A two-dimensional donor in a disc with a magnetic field: Temple and Lehmann bounds

In effective atomic units, H = ½(−i∇ + A)² − 1/r acts in the 2D continuum region r < 1, with ψ = 0 at r = 1. The vector potential A_φ = 2r describes a uniform field B = 4. States go as e^(imφ). Enclose E, the lowest level with m = 0. Levels are counted within that sector.

Bounds, including intermediate ones, are rounded outwards (lower ones down, upper ones up). Gaps and percentages come from the printed numbers.

If E < ρ ≤ E₂, the second level, then (H − E)(H − ρ) ≥ 0. That gives Temple's E ≥ ⟨H⟩ − variance/(ρ − ⟨H⟩) whenever ⟨H⟩ < ρ. Here ½(m/r + A_φ)² = 2r². The term 2r² is at least 0. Removing the wall at r = 1 lowers every level, to the Coulomb level n = 3/2, so E₂ ≥ −1²/(2·1.5²) ≥ −0.2223. A share 0.36 of the kinetic energy holds −1/r above its level n = 1/2, −2/0.36. The other 0.64 sees the empty cavity, whose second level exceeds 15.23, so E₂ ≥ 0.64·15.23 − 2/0.36 ≥ 4.191. Rounding down, take ρ = 4.

Put r = x and write the radial function as f(x). On 0 < x < 1,
  Hf = [−x f″ − f′ − (2 − 4x³)f]/(2x).
The measure is x dx, and f needs f(1) = 0. In two dimensions ⟨H²⟩ diverges without the cusp f′(0) = −2f(0), so that is imposed too. The first three basis functions are
  f₁ = 1 − 2x + x²,  Hf₁ = −x + 2x² − 4x³ + 2x⁴
  f₂ = x² − x³,  Hf₂ = −2 + (7/2)x + x² + 2x⁴ − 2x⁵
  f₃ = x³ − x⁴,  Hf₃ = −(9/2)x + 7x² + x³ + 2x⁵ − 2x⁶
i, j | ⟨fᵢ, fⱼ⟩ | ⟨fᵢ, Hfⱼ⟩ | ⟨Hfᵢ, Hfⱼ⟩
1, 1 | 1/30 | −11/420 | 271/1260
1, 2 | 1/140 | −37/1260 | −793/1848
2, 2 | 1/168 | 29/630 | 60077/55440
1, 3 | 1/280 | −3/140 | −1829/3960
2, 3 | 1/252 | 1069/27720 | 838909/720720
3, 3 | 1/360 | 241/6930 | 195359/144144

Alone, f₁ has ⟨H⟩ = −11/14 ≈ −0.79 and variance 5.835. Subtracting 5.835/4.79 ≈ 1.22 gives E ≥ −2.01.
The 2×2 secular equation 468ε² − 5709ε − 6566 = 0 has roots −1.0583 and 13.258 (rounded up), so E ≤ −1.0583. Lehmann's vector, which maximizes the Temple bound, is near
  f = 5f₁ + 2f₂ = 5 − 10x + 7x² − 2x³,
  Hf = −4 + 2x + 12x² − 20x³ + 14x⁴ − 4x⁵,
with ⟨H⟩ = −1333/1260 ≈ −1.05794 and variance 0.01006. Subtracting 0.01006/5.058 ≈ 0.00199 gives E ≥ −1.05993.
The 3×3 secular equation ε³ − 51.9723ε² + 419.382ε + 503.364 ≈ 0 has roots −1.0585, 11.431 and 41.601 (rounded up), so E ≤ −1.0585. Lehmann's vector is near
  f = 22f₁ + 10f₂ − f₃ = 22 − 44x + 32x² − 11x³ + x⁴,
  Hf = −20 + (35/2)x + 47x² − 89x³ + 64x⁴ − 22x⁵ + 2x⁶,
with ⟨H⟩ = −52384/49487 ≈ −1.058541 and variance 0.002366. Subtracting 0.002366/5.059 ≈ 0.000468 gives E ≥ −1.059009.

More polynomials close the gap, which is given relative to Δ = E₂ − E ≈ 12.5:
functions | Ritz upper | Temple with Ritz's vector | Lehmann lower | gap/Δ | seconds
1 | −0.7 | −2.1 | −2.1 | 0.11 | 0.002
2 | −1.0583 | −1.0606 | −1.0599 | 1.3e-4 | 0.003
3 | −1.05855 | −1.05928 | −1.05901 | 3.7e-5 | 0.004
4 | −1.058589 | −1.058619 | −1.058609 | 1.6e-6 | 0.005
6 | −1.05859054460 | −1.05859054491 | −1.05859054486 | 2.1e-11 | 0.008

The lower bound that each floor gives, with three functions (the last is min Hψ/ψ for a polynomial with one node):
floor | ρ | Lehmann
free atom | −0.2223 | −1.061366
shared kinetic energy | 4.191 | −1.058991
local energy | 11.4 | −1.058718
At ρ = 4, raising the lower bound from −1.05901 to −1.05859054486 closes 91% of the 3-function gap.

The sector's lowest level of H + g/r is concave in g, with slope ⟨1/r⟩. Local-energy bounds put it above −0.538 at g = 0.1, above −1.603 at g = −0.1 and below −1.058 at g = 0. The two chords give 5.20 ≤ ⟨1/r⟩ ≤ 5.45.